The order of the levels of a deep Gaussian cluster potential with Coulomb repulsion

In the continuum in three dimensions, H = −10.4∇² + V(r), in MeV and fm, with V(r) = −120e^(−0.2r²) + 6 erf(0.75r)/r. A level's label starts with its number of radial nodes plus one. In what order do the lowest levels come, and how short a proof does each step have?

Bounds are rounded outwards (lower ones down, upper ones up), and each staircase's heights away from the curve that it bounds, sometimes with an extra margin. Gaps between levels come from the printed numbers.

At a fixed energy ε, the reduced radial function obeys w″ = Qw, with Q = ℓ(ℓ + 1)/r² + (V − ε)/10.4. By Sturm's theorem its zeros count the sector's levels below ε, and raising Q can only remove zeros. So a staircase above Q can prove that one level is below ε, and a staircase below Q that the next is above. The table lists consecutive levels from a validated integration, with the running number of states, not counting spin. It then gives the gap to the next level, between the middles of their intervals and relative to the lower one's binding energy, a separating ε, and the fewest steps found for the two staircases, with at most 60 each and round radii.

level | E between | states | gap | ε | steps
1s | −72.41 and −72.40 | 1 | 35% | −60 | 4 + 2
1p | −46.97 and −46.96 | 4 | 42% | −37 | 8 + 5
2s | −27.47 and −27.46 | 5 | 12% | −26 | 37 + 24
1d | −24.21 and −24.20 | 10 | 58% | −17 | 8 + 9
2p | −10.27 and −10.26 | 13 | 54% | −8 | 32 + 8
1f | −4.746 and −4.745 | 20 | 80% | −3 | 21 + 24
3s | −0.9401 and −0.9400 | 21 | – | – | –

Three of these pairs of staircases are written out below. On a step of height ±k², let a be k times its length. Then y = w′/w becomes k(y + k tanh a)/(k + y tanh a) for +k², and k(y − k tan a)/(k + y tan a) for −k². w starts at zero, and the last step adds a zero if it's entered with y < −k. A wall is an infinitely high step, which starts w at zero or ends the count. Each row gives the radius where a step ends, its height (proved in interval arithmetic), a, the new y and the zeros so far. The proof itself uses unrounded a and y.

For 1p < −37, Q = 2/r² + 185/52 + 15 erf(0.75r)/(26r) − 150e^(−0.2r²)/13, and a staircase above Q must give at least one zero:
r | height | a | y | zeros
0.285 | wall | – | ∞ | 0
0.53 | 17.31 | 1.019 | 5.406 | 0
0.77 | 0.24 | 0.1176 | 2.384 | 0
1.4 | −2.86 | 1.065 | −0.1895 | 0
1.75 | −1.73 | 0.4604 | −0.9065 | 0
2.15 | −0.32 | 0.2263 | −1.643 | 0
3.1 | 2.27 | 1.431 | −10.87 | 0
∞ | 3.71 | – | k ≈ 1.926 | 1

For 2s > −37, Q = 5(37 + 6 erf(0.75r)/r − 120e^(−0.2r²))/52, and a staircase below Q must give at most one zero:
r | height | a | y | zeros
1.4 | −7.5 | 3.834 | 3.302 | 1
1.8 | −3.89 | 0.7889 | 0.4897 | 1
2.15 | −2.18 | 0.5168 | −0.2939 | 1
2.65 | −0.76 | 0.4359 | −0.8304 | 1
∞ | 0.94 | – | k ≈ 0.9695 | 1

For 1d < −17, Q = 6/r² + 85/52 + 15 erf(0.75r)/(26r) − 150e^(−0.2r²)/13, and a staircase above Q must give at least one zero:
r | height | a | y | zeros
0.54 | wall | – | ∞ | 0
0.86 | 11.79 | 1.099 | 4.292 | 0
1.15 | 0.23 | 0.1391 | 1.948 | 0
1.8 | −2.24 | 0.9728 | −0.08545 | 0
2.1 | −1.51 | 0.3686 | −0.5756 | 0
2.4 | −0.73 | 0.2563 | −0.9710 | 0
2.85 | 0.31 | 0.2505 | −1.459 | 0
∞ | 1.92 | – | k ≈ 1.386 | 1

For 2p > −17, Q = 2/r² + 85/52 + 15 erf(0.75r)/(26r) − 150e^(−0.2r²)/13, and a staircase below Q must give at most one zero:
r | height | a | y | zeros
0.36 | 6.29 | 0.9029 | 3.495 | 0
0.58 | −2.75 | 0.3648 | 1.585 | 0
1.85 | −5.41 | 2.954 | 2.328 | 1
2.15 | −3.31 | 0.5458 | 0.6883 | 1
2.4 | −2.25 | 0.3750 | 0.08290 | 1
2.65 | −1.43 | 0.2990 | −0.2797 | 1
3 | −0.7 | 0.2928 | −0.5915 | 1
3.6 | 0.14 | 0.2245 | −0.7819 | 1
∞ | 1.08 | – | k ≈ 1.039 | 1

For 2p < −8, Q = 2/r² + 10/13 + 15 erf(0.75r)/(26r) − 150e^(−0.2r²)/13, and a staircase above Q must give at least two zeros:
r | height | a | y | zeros
0.11 | wall | – | ∞ | 0
0.195 | 155.04 | 1.058 | 15.86 | 0
0.265 | 42.41 | 0.4559 | 9.140 | 0
0.33 | 18.36 | 0.2785 | 6.525 | 0
0.39 | 8.33 | 0.1732 | 5.059 | 0
0.45 | 3.21 | 0.1075 | 4.032 | 0
0.51 | 0.04 | 0.01200 | 3.248 | 0
0.57 | −2.02 | 0.08528 | 2.616 | 0
0.63 | −3.42 | 0.1110 | 2.082 | 0
0.7 | −4.39 | 0.1467 | 1.545 | 0
0.79 | −5.16 | 0.2044 | 0.9415 | 0
0.88 | −5.77 | 0.2162 | 0.3812 | 0
1.2 | −6.1 | 0.7903 | −1.828 | 0
1.35 | −5.78 | 0.3606 | −3.834 | 0
1.5 | −5.35 | 0.3470 | −11.66 | 0
1.95 | −3.81 | 0.8784 | 2.259 | 1
2.1 | −3.28 | 0.2717 | 1.302 | 1
2.2 | −2.94 | 0.1715 | 0.8886 | 1
2.3 | −2.61 | 0.1616 | 0.5739 | 1
2.4 | −2.29 | 0.1513 | 0.3243 | 1
2.5 | −1.98 | 0.1407 | 0.1211 | 1
2.6 | −1.69 | 0.1300 | −0.04830 | 1
2.7 | −1.42 | 0.1192 | −0.1919 | 1
2.8 | −1.17 | 0.1082 | −0.3154 | 1
2.9 | −0.94 | 0.09695 | −0.4231 | 1
3 | −0.72 | 0.08485 | −0.5172 | 1
3.1 | −0.52 | 0.07211 | −0.6004 | 1
3.2 | −0.34 | 0.05831 | −0.6751 | 1
3.4 | −0.03 | 0.03464 | −0.7874 | 1
3.7 | 0.33 | 0.1723 | −0.8999 | 1
4.1 | 0.63 | 0.3175 | −1.007 | 1
∞ | 0.92 | – | k ≈ 0.9592 | 2

For 1f > −8, Q = 12/r² + 10/13 + 15 erf(0.75r)/(26r) − 150e^(−0.2r²)/13, and a staircase below Q must give no zeros:
r | height | a | y | zeros
0.85 | 7.82 | 2.377 | 2.845 | 0
1.1 | 2.02 | 0.3553 | 1.979 | 0
1.35 | −0.3 | 0.1369 | 1.271 | 0
2.2 | −1.27 | 0.9579 | −0.1274 | 0
2.5 | −0.88 | 0.2814 | −0.4149 | 0
2.85 | −0.39 | 0.2186 | −0.6495 | 0
3.3 | 0.17 | 0.1855 | −0.8071 | 0
∞ | 0.73 | – | k ≈ 0.8544 | 0